Eight s and d bosons between the U(5) and SU(3) limits: the lowest L = 2 level

In the interacting boson model of a nucleus, eight bosons occupy one s and five d states. With n_d the number of d bosons, d̃_m = (−1)^m d_(−m) and T_k = [d† × d̃] coupled to rank k,
H = 15 n_d − Q·Q − n_d², Q = d†s + s†d̃ − (√7/2) T₂,
in units of the quadrupole strength. Bound E, the lowest energy with angular momentum L = 2.

After allowing for any numerical error, bounds are rounded outwards (lower ones down, upper ones up), and gaps come from the printed numbers. In the pair matrices, diagonal elements are rounded down, and the others away from zero.

Q is a generator of SU(3), and Q·Q = C/2 − 3L(L + 1)/8, with the Casimir C = λ² + μ² + λμ + 3λ + 3μ. So at L = 2, H = f − 0.5 C, with f = 15 n_d − n_d² + 2.25, and E is at least the sum of the parts' minima. This L allows the d-boson seniorities τ = 1, 2, 4, 5, 7, … with n_d = τ, τ + 2, …, and f is least at n_d = 1, τ = 1. With C ≤ 16·19 (at λ = 16, μ = 0), E ≥ 16.25 − 152 ≥ −135.75.

H is also a sum over 28 pairs, once one-body terms are shared among 7 partners. On the pair states (s², d²) of spin 0, (sd, d²) of spin 2 and d² of spin 4, the pair Hamiltonian, rounded so that its lowest eigenvalues can only fall, is [−1.4286, −4.4722; −4.4722, −2.2858], [−1.1072, 3.7417; 3.7417, 1.9642] and 0.2142, with lowest eigenvalues ≥ −6.3499, −3.6161 and 0.2142. So E ≥ 28·(−6.3499) ≥ −177.80. Fixing ⟨L·L⟩ = 6 gives −118.67. That optimum is no state, since its unrounded moments give ⟨|d†s − s†d̃|²⟩ ≈ −60 and ⟨T₃·T₃⟩ ≈ −11.

Squares of one-body operators can't be negative, so they can be subtracted from H first, as can any multiple of L·L − 6, which vanishes in this sector. The best choice, rounded, is O₁†·O₁ + 0.409 (L·L − 6), with O₁ = −0.36 d†s + 0.56 s†d̃ + 0.1 (√7/2) T₂. The pair matrices become [−1.5261, −3.5706; −3.5706, 1.8791], [−1.9532, 3.7043; 3.7043, 3.7176] and −3.7759, with lowest eigenvalues ≥ −3.7793, −3.7828 and −3.7759. So E ≥ 28·(−3.7828) ≥ −105.92. Unrounded, the bound is −105.86. Reoptimized, it falls to −109.96 without the squares of rank 2, while any other one kind can be left out to these digits.

The lowest L = 2 states of the three symmetry limits, and diagonalization (95 states), give upper bounds. The relaxations' moments are uncertified.
source | bound on E | ⟨n_d⟩ | ⟨n_d²⟩ | ⟨Q·Q⟩
U(5) vibrator | ≤ −37.74 | 1.00 | 1.00 | 51.75
O(6) γ-soft rotor | ≤ −68.95 | 3.33 | 13.25 | 105.71
SU(3) rotor | ≤ −101.47 | 5.04 | 27.40 | 149.75
diagonalization | ≤ −103.06 | 4.46 | 22.21 | 147.74
with squares (30 ms) | ≥ −105.86 | 4.31 | 23.47 | 147.05
pairs and L·L (20 ms) | ≥ −118.67 | 3.82 | 30.56 | 145.40
So −105.86 ≤ E ≤ −103.06, with the lower bound from the unrounded squares, which aren't printed. Relative to the quadrupole energy 147.74, the gaps are 22% for the separate Casimirs, 11% for pairs with ⟨L·L⟩ fixed and 1.9% with squares.

Two lower bounds and the upper bound, for even L up to 8:
L | Casimirs | with squares | E ≤
0 | −152.00 | −108.31 | −105.95
2 | −135.75 | −105.86 | −103.06
4 | −118.50 | −100.12 | −96.49
6 | −100.25 | −91.07 | −86.48
8 | −81.00 | −78.71 | −73.28
E(2) − E(0) lies between 0.09 and 5.25, and the ratio [E(4) − E(0)]/[E(2) − E(0)] between 1.56 and 105.12.